A Bose mixture of 10 + 2 particles with masses 1 and 5

In the 3D continuum (ħ = 1), 10 bosons A of mass 1 and 2 bosons B of mass 5 attract through −g/r, with g = 4 for AA, 1 for BB and 2 for AB. Bound the lowest energy E at zero total momentum.

Final and intermediate bounds are rounded outwards (lower ones down, upper ones up). Gaps come from the printed bounds.

1. Sharing the kinetic energy. Give like pairs k = (pᵢ − pⱼ)/2, and unlike ones, with i in A, k = xpᵢ − ypⱼ, where x + y = 1. Each k is conjugate to its pair's separation, so if the kinetic energy is Σ ak², H is a sum of hydrogen atoms, each at least −g²/(4a). Let S and S′ be each species' sum of p², and ±Q its total momentum. Then Σ k² is (10S − Q²)/4 over AA, (2S′ − Q²)/4 over BB, and 2x²S + 10y²S′ + 2xyQ² over AB. Matching the kinetic energy fixes the three a. The best x below comes from a scan.
x = 5/6: 0.1(10S − Q²)/4 + 0.1(2S′ − Q²)/4 + 0.18(25S/18 + 5S′/18 + 5Q²/18) = S/2 + S′/10,
so E ≥ −(45·4²/0.1 + 1²/0.1 + 20·2²/0.18)/4 = −34445/18 ≥ −1914.
x = 0.7: (193/1210)(10S − Q²)/4 + (17/1210)(2S′ − Q²)/4 + (25/242)(0.98S + 0.9S′ + 0.42Q²) = S/2 + S′/10,
so E ≥ −(45·4²/(193/1210) + 1²/(17/1210) + 20·2²/(25/242))/4 ≥ −1340.

2. Local energy. For ψ > 0, E is at least the least Hψ/ψ (Barta). Take a product of e^(−cr) over pairs, with c = μg and μ the reduced mass. Every 1/r cancels, each pair leaves −c²/(2μ), and each angle leaves −w cos θ, with w the product of the corner's two c over its mass. Maximize each triangle's three angles together. With unit vectors eᵢ along the opposite sides, taken round the triangle, Σ wᵢ cos θᵢ = w₁w₂w₃(Σ 1/wᵢ² − |Σ eᵢ/wᵢ|²)/2. Drop the square, unless one 1/w outweighs the other two: then the maximum is on a line, the two larger w less the smallest. Here c = 2 for AA, 5/2 for BB and 5/3 for AB, and the pairs leave −45·4 − 5/4 − 20·(5/3) = −2575/12.
120 triangles AAA: w = 4, 4, 4 give at most 3·4/2 = 6
90 triangles AAB: w = 10/3, 10/3, 5/9 give at most 10/3 + 10/3 − 5/9 ≤ 6.112
Ten triangles ABB: w = 25/9, 5/6, 5/6 give at most ((25/9)·(5/6)/(5/6) + (25/9)·(5/6)/(5/6) + (5/6)·(5/6)/(25/9))/2 ≤ 2.903
So E ≥ −2575/12 − 120·6 − 90·6.112 − 10·2.903 = −113527/75 ≥ −1514.

3. Product states. Any state bounds E from above, by −V²/(4T) after the best dilation, where V is its attraction and T its kinetic energy less the centre of mass's. N particles of mass m add N(1/m − 1/20)⟨p²⟩/2 to T. Clouds from e^(−ar) and e^(−br) have ⟨1/r₁₂⟩ = ab(a² + 3ab + b²)/(a + b)³, which is 5a/8 at a = b. For e^(−ar²/2) and e^(−br²/2) it's 2√(ab/(π(a + b))). T is 19/4 of an A's ⟨p²⟩ plus 0.15 of a B's.
With A in e^(−3r) and B in e^(−5r), T = (19/4)·9 + 0.15·25 = 93/2 and V = 180·5·3/8 + 5·5/8 + 40·3·5·(3² + 3·3·5 + 5²)/8³ ≥ 433.20. So E ≤ −433.20²/(4·(93/2)) ≤ −1008.
With A in e^(−3r²/2) and B in e^(−7r²/2), T = 1.5·((19/4)·3 + 0.15·7) = 22.95 and V = (2/√π)(180·√(3/2) + √(7/2) + 40·√2.1) ≥ 316.27. So E ≤ −316.27²/(4·22.95) ≤ −1089.

Result: −1340 ≤ E ≤ −1089. Relative to the trial state's total binding, 1089, the gaps are 75.8% (shared kinetic energy at x = 5/6), 23.0% (shared kinetic energy at x = 0.7) and 39.0% (local energy). Alone, each species' energy is at least −N²(N − 1)mg²/16 (Hall–Post), or −900 − 5/4 in all, so mixing gains at least 187.

Second case. 10 bosons A of mass 1 and 2 bosons B of mass 5 attract through −g/r, with g = 1 for AA, 3 for BB and 1 for AB.

1. Sharing the kinetic energy.
x = 5/6: 0.1(10S − Q²)/4 + 0.1(2S′ − Q²)/4 + 0.18(25S/18 + 5S′/18 + 5Q²/18) = S/2 + S′/10,
so E ≥ −(45·1²/0.1 + 3²/0.1 + 20·1²/0.18)/4 = −1465/9 ≥ −162.8.
x = 0.8: (49/405)(10S − Q²)/4 + (31/405)(2S′ − Q²)/4 + (25/162)(1.28S + 0.4S′ + 0.32Q²) = S/2 + S′/10,
so E ≥ −(45·1²/(49/405) + 3²/(31/405) + 20·1²/(25/162))/4 ≥ −154.8.

2. Local energy. Here c = 1/2 for AA, 15/2 for BB and 5/6 for AB, and the pairs leave −45·(1/4) − 45/4 − 20·(5/12) = −185/6.
120 triangles AAA: w = 1/4, 1/4, 1/4 give at most 3·(1/4)/2 = 0.375
90 triangles AAB: w = 5/12, 5/12, 5/36 give at most 5/12 + 5/12 − 5/36 ≤ 0.6945
Ten triangles ABB: w = 25/36, 5/4, 5/4 give at most ((5/4)·(5/4)/(25/36) + (5/4)·(25/36)/(5/4) + (5/4)·(25/36)/(5/4))/2 ≤ 1.820
So E ≥ −185/6 − 120·0.375 − 90·0.6945 − 10·1.820 = −93923/600 ≥ −156.6.

3. Product states. T is 19/4 of an A's ⟨p²⟩ plus 0.15 of a B's.
With A in e^(−2r) and B in e^(−5r), T = (19/4)·4 + 0.15·25 = 91/4 and V = 45·5·2/8 + 3·5·5/8 + 20·2·5·(2² + 3·2·5 + 5²)/7³ ≥ 100.02. So E ≤ −100.02²/(4·(91/4)) ≤ −109.9.
With A in e^(−r²/2) and B in e^(−5r²/2), T = 1.5·(19/4 + 0.15·5) = 33/4 and V = (2/√π)(45·√(1/2) + 3·√(5/2) + 20·√(5/6)) ≥ 61.858. So E ≤ −61.858²/(4·(33/4)) ≤ −115.9.

Result: −154.8 ≤ E ≤ −115.9. Relative to the trial state's total binding, 115.9, the gaps are 40.5% (shared kinetic energy at x = 5/6), 33.6% (shared kinetic energy at x = 0.8) and 35.1% (local energy). Alone, each species' energy is at least −N²(N − 1)mg²/16 (Hall–Post), or −225/4 − 45/4 in all, so mixing gains at least 48.4.

Third case. 10 bosons A of mass 1 and 2 bosons B of mass 5 attract through −g/r, with g = 2 for AA, 3 for BB and 4 for AB.

1. Sharing the kinetic energy.
x = 5/6: 0.1(10S − Q²)/4 + 0.1(2S′ − Q²)/4 + 0.18(25S/18 + 5S′/18 + 5Q²/18) = S/2 + S′/10,
so E ≥ −(45·2²/0.1 + 3²/0.1 + 20·4²/0.18)/4 = −16505/18 ≥ −917.
x = 0.82: (2017/18490)(10S − Q²)/4 + (1673/18490)(2S′ − Q²)/4 + (625/3698)(1.3448S + 0.324S′ + 0.2952Q²) = S/2 + S′/10,
so E ≥ −(45·2²/(2017/18490) + 3²/(1673/18490) + 20·4²/(625/3698))/4 ≥ −911.

2. Local energy. Here c = 1 for AA, 15/2 for BB and 10/3 for AB, and the pairs leave −45 − 45/4 − 20·(20/3) = −2275/12.
120 triangles AAA: w = 1, 1, 1 give at most 3·1/2 = 1.5
90 triangles AAB: w = 10/3, 10/3, 20/9 give at most ((10/3)·(10/3)/(20/9) + (10/3)·(20/9)/(10/3) + (10/3)·(20/9)/(10/3))/2 ≤ 4.723
Ten triangles ABB: w = 100/9, 5, 5 give at most ((100/9)·5/5 + (100/9)·5/5 + 5·5/(100/9))/2 ≤ 12.24
So E ≥ −2275/12 − 120·1.5 − 90·4.723 − 10·12.24 = −68779/75 ≥ −918.

3. Product states. T is 19/4 of an A's ⟨p²⟩ plus 0.15 of a B's.
With A in e^(−5r) and B in e^(−12r), T = (19/4)·25 + 0.15·144 = 140.35 and V = 90·5·5/8 + 3·5·12/8 + 80·5·12·(5² + 3·5·12 + 12²)/17³ ≥ 644.72. So E ≤ −644.72²/(4·140.35) ≤ −740.
With A in e^(−r²) and B in e^(−9r²/2), T = 1.5·((19/4)·2 + 0.15·9) = 16.275 and V = (2/√π)(90·√1 + 3·√(9/2) + 80·√(18/11)) ≥ 224.20. So E ≤ −224.20²/(4·16.275) ≤ −772.

Result: −911 ≤ E ≤ −772. Relative to the trial state's total binding, 772, the gaps are 18.8% (shared kinetic energy at x = 5/6), 18.0% (shared kinetic energy at x = 0.82) and 18.9% (local energy). Alone, each species' energy is at least −N²(N − 1)mg²/16 (Hall–Post), or −225 − 45/4 in all, so mixing gains at least 535.